Bose–Hubbard model on the star lattice at filling 1

Each site of the infinite star lattice (the 3.12.12 tiling, whose triangles are joined by link bonds) holds any number of bosons, n = b†b. A site has 2 triangle bonds and 1 link bond.
H = −Σ_triangle K_ij − ¼ Σ_link K_ij + Σ u_i, with K_ij = b_i†b_j + h.c. and u = n(n − 1).
Bound e, the lowest energy per site at mean density ⟨n⟩ = 1.

Bounds and percentage ranges are rounded outwards (lower ends down, upper ends up). Gaps and other percentages come from the printed numbers.

Anderson's bound writes H as a sum of overlapping cluster Hamiltonians h, each at least its lowest level. A chemical potential handles the density: replacing u by v = u + 0.5n shifts e by 0.5. Each h conserves N = Σ n, so small N can be diagonalized (levels at or near the minimum are rounded down, to certified floors). For the tail of large N, h is bounded by a sum of one-site floors, since ±K_ij ≤ n_i + n_j.
A triangle bond has h = −K₁₂ + (4/9)(v₁ + v₂). On |1, 1⟩, |2, 0⟩ (symmetrized) it is [4/9, −2; −2, 4/3]. For N = 0…4 the lowest levels are 0, −0.778, −1.1599, −1.118, −0.648. For whole n the floor is (4/9)n² − (11/9)n ≥ n − 8/3 on each end, so h ≥ N − 16/3, which is at least −0.3334 from N = 5 on.
A link bond has 1/4 times the h of a triangle bond.
So e ≥ −0.5 − 1.1599 + 1/2 × (−0.29) ≥ −1.805.

Trial states bound e from above. The best Gutzwiller product of one-site states that was found has probabilities P(0), P(1), … ≈ 0.271, 0.493, 0.204, 0.030, 0.002, <0.001, … with |⟨b⟩| = 0.97. From its unrounded amplitudes, on-site energy 0.6157 and hopping −2.1015 give e ≤ −1.485. Products of clusters of 2 sites, holding 1/3 of the triangle bonds and 1/3 of the link bonds, give −1.499. Those of 3 sites, holding all the triangle bonds, give −1.570.

In the table, a cluster's bonds first have equal weights within a class, each with its share of its ends. Then each u, n and bond gets its own weight. The chemical potential is optimized for every entry. Sectors up to the listed N (lower for a row's smaller clusters) are certified one by one, on symmetric states, which hold the lowest level by Perron–Frobenius. A star is all the bonds at one site. A double star is a bond and every bond that touches it. A star's rim is the bonds among its tips. 'With all neighbours' adds every adjacent site, and all bonds among them. An asterisk means that the tail's floor is reached, so a higher N could do better. Gaps from the reweighted bounds to −1.570 are relative to T = 2.11, the size of the hopping energy in the cluster product.
clusters | sites | N ≤ | states in the largest sector | e ≥ (equal) | e ≥ (reweighted) | gap | seconds
bonds | 2, 2 | 24 | 13 | −1.805 | −1.805 | 11% | 0.1
triangles + link bonds | 3, 2 | 8 | 10 | −1.701 | −1.698 | 6.1% | 0.07
stars | 4 | 21 | 1078 | −1.644 | −1.638 | 3.2% | 1
stars with their rims | 4 | 21 | 1078 | −1.641 | −1.635* | 3.1% | 1
double stars | 5, 6 | 15 | 2508 | −1.623 | −1.613 | 2.0% | 1
triangles with all neighbours | 6 | 23 | 16744 | −1.613 | −1.612 | 2.0% | 4
bonds with all neighbours | 5, 6 | 15 | 2508 | −1.625 | −1.613 | 2.0% | 1

Once averaged over the lattice's symmetries, a state has the same ⟨n⟩, ⟨u⟩ and ⟨K⟩ throughout each class, and reweighting exploits that. The optimum of the equally weighted triangles with all neighbours has these uncertified averages:
part | averages | its best share of the class's u or K
α: 3 sites of degree 3 | ⟨n⟩ = 1.00, ⟨u⟩ = 0.524 | 0.97
β: 3 sites of degree 1 | ⟨n⟩ = 1.00, ⟨u⟩ = 0.449 | 0.03
3 triangle bonds α–α | ⟨K⟩ = 1.92 | 1.00
3 link bonds α–β | ⟨K⟩ = 1.69 | 1.00
After reweighting, ⟨u⟩ = 0.522 on sites, ⟨K⟩ = 1.92 on triangle bonds and ⟨K⟩ = 1.72 on link bonds. Leaving the weights of n or of u unoptimized gives −1.612 or −1.613. With all weights free, also making equivalent sites agree on every P(n) up to n = 4 adds nothing visible. At the reweighted optimum (−1.612) the 6-site cluster has N = 6, and P(n) ≈ 0.241, 0.537, 0.203, 0.018, 0.001, <0.001, … on a site of degree 3, against 0.247, 0.528, 0.203, 0.021, 0.001, <0.001, … in the cluster product. Thus −1.612 ≤ e ≤ −1.570, and the Gutzwiller bound is too high by 4.0% to 6.1% of T.

With the hopping scaled by s, using reweighted bonds with all neighbours:
s | e ≥ | Gutzwiller e ≤ | its largest |⟨b⟩|
1/4 | −0.162 | −0.072 | 0.73
1/2 | −0.584 | −0.479 | 0.91
3/4 | −1.086 | −0.968 | 0.95
5/4 | −2.151 | −2.016 | 0.98
3/2 | −2.695 | −2.555 | 0.98
2 | −3.794 | −3.647 | 0.99
As e is concave in s, the true hopping energy at s = 1 is at least (−3.794 + 1.57)/1 = −2.224 and at most (−1.57 + 0.584)/0.5 = −1.972.